An exciton moving across a magnetic field

An electron and a hole with mass ratio m_h/m_e = 1 have pseudomomentum K = 0.5 across a field B = 1, which puts their guiding centres K/B = 0.5 apart. In units with reduced mass and Coulomb coupling 1, their relative motion has H = ½p² + 0.125(x − 0.5)² + 0.125y² − 1/r. Enclose E, the lowest level with odd parity under y → −y and odd parity under z → −z, in the 3D continuum.

Bounds, including intermediate ones, are rounded outwards (lower ones down, upper ones up). Gaps and percentages come from the printed numbers.

Expanded, H = H₀ − 1/r with H₀ = ½p² + 0.125ρ² − 0.125x + 0.03125, where ρ² = x² + y². Its normal modes have Ω = 0.5 along x; Ω = 0.5 along y, with one quantum of 0.5 for the odd parity, and motion along z is free. So its spectrum in the sector starts at E₀ = 1.

Dropping the harmonic terms leaves the Coulomb level n = 3, so E ≥ −1/18. Giving 0.15p² to the attraction puts its level n = 3 at −(1/18)/0.3. Then H₀ − 0.15p² starts at 1·√0.7 ≥ 0.8366. Together, E ≥ 0.6514. From above, the trial function r² e^(−λr) with nℓ, abs(m) = 3d, 1 has ⟨H⟩ = 0.5λ² − (1/3)λ + 0.03125 + 1/λ², and λ = 1.3 gives E ≤ 1.0347.

To prove E ≥ ε, show that H − ε has no negative eigenvalue. For a share t of the kinetic energy, write H − ε = [t(p² + λ²)/2 − 1/r] + W. The bracket is diagonal in the Sturmians, which are Coulomb functions with the common exponent λ and ⟨1/r⟩ = 1. Its entries are tλn − 1, with n = radial nodes + ℓ + 1, so only the first few are negative. If W ≥ 0, then W ≥ WP(PWP)⁻¹PW for any projector P (Aronszajn), and with P on a few Sturmians that leaves a finite matrix. For one function φ, with w = ⟨s, Wφ⟩ on each Sturmian s, the determinant changes sign, so that one negative eigenvalue is lifted, if ⟨φ, Wφ⟩ + Σw²/(tλn − 1) < 0. Sturmians left out of a table have w = 0.

Take t = 0.181, λ = 1.5 and ε = 0.68. Then H₀ − 0.0905p² starts at 1·√0.819 ≥ 0.90498. That is at least ε + tλ²/2 = 0.883625, so W ≥ 0. For the single Sturmian φ with nℓ, abs(m) = 3d, 1,
  Wφ = [3.6855/r − 1.77375 + 0.125ρ² − 0.125x]φ.
The table has each operator's element between s and φ at λ = 1. By scaling, w is their sum with the weights −1.77375/1.5 = −1.1825, 0.125/1.5³ ≈ 0.037037 and −0.125/1.5² ≈ −0.055556, plus 3.6855 for s = φ.
s (nℓ, abs(m)) | overlap | ρ² | x | w | tλn − 1 | w²/(tλn − 1)
3d, 1 | 3 | 24 | 0 | 1.027 | −0.1855 | −5.686
4d, 1 | −√6/2 | −12√6 | 0 | 0.3596 | 0.086 | 1.504
4f, 2 | 0 | 0 | −2√6 | 0.2722 | 0.086 | 0.8615
5d, 1 | 0 | 24√21/7 | 0 | 0.5819 | 0.3575 | 0.9472
5f, 2 | 0 | 0 | √3 | −0.09623 | 0.3575 | 0.02590
5g, 1 | 0 | −30√14/7 | 0 | −0.5939 | 0.3575 | 0.9866
6d, 1 | 0 | −6√14/7 | 0 | −0.1188 | 0.629 | 0.02244
6g, 1 | 0 | 6√35/7 | 0 | 0.1878 | 0.629 | 0.05607
The last column and ⟨φ, Wφ⟩ = 1.027 add up to −0.26 < 0. That lifts the bracket's only negative entry, so E ≥ 0.68.

Now P takes all Sturmians with n ≤ N. The upper bound is Rayleigh–Ritz's in the same shells, with its own λ, and both are checked in interval arithmetic.
N | functions | λ | t | lower | upper | gap/binding | seconds, given λ
3 | 1 | 1.4 | 0.2 | 0.698 | 1.04 | 1.7 | 0.03
4 | 3 | 1.8 | 0.14 | 0.700 | 0.97 | 1.3 | 0.02
5 | 7 | 1.5 | 0.155 | 0.741 | 0.867 | 0.62 | 0.02
7 | 22 | 1.5 | 0.14 | 0.763 | 0.820 | 0.28 | 0.02
9 | 50 | 2 | 0.087 | 0.780 | 0.8056 | 0.13 | 0.03
12 | 125 | 2 | 0.082 | 0.7915 | 0.7991 | 0.037 | 0.07
16 | 308 | 2 | 0.081 | 0.79571 | 0.79697 | 0.0062 | 0.4
19 | 525 | 2 | 0.081 | 0.79637 | 0.79668 | 0.0015 | 1
The binding energy obeys 0.20332 ≤ E₀ − E ≤ 0.20363, and relative gaps use its lower end. The earlier lower bounds fall short of the best upper one by 419% (free atom), 71% (shared kinetic energy) and 57% (one-function projection).

Keeping only the lowest angular momenta, at N = 16 and the same λ, with t searched afresh:
max ℓ | its weight in ψ at N = 19 (uncertified) | lower | upper
2 | 0.6432 | 0.67 | 0.97
3 | 0.0309 | 0.713 | 0.94
4 | 0.2186 | 0.745 | 0.850
5 | 0.0130 | 0.755 | 0.841
6 | 0.0631 | 0.773 | 0.816

The best Ritz function's moments (uncertified), with the first trial's in brackets, are ⟨1/r⟩ ≈ 0.301 (0.433), ⟨x²⟩ ≈ 1.15 (1.18), ⟨y²⟩ ≈ 2.85 (3.55), ⟨z²⟩ ≈ 12.9 (3.55) and ⟨x⟩ ≈ 0.450 (0).

Other levels, bounded the same way:
sector | level | lower | upper | level − E ≥ | ≤
even in y, even in z | 1 | −0.30934 | −0.30931 | −1.10602 | −1.10568
even in y, odd in z | 1 | 0.24593 | 0.24608 | −0.55075 | −0.55029
odd in y, even in z | 1 | 0.55332 | 0.55333 | −0.24336 | −0.24304

Varying K/B, which leaves E₀ the same:
K/B | binding at least | at most
0.05 | 0.2061 | 0.2074
0.3 | 0.2050 | 0.2063
0.5 | 0.20332 | 0.20363
0.65 | 0.2009 | 0.2023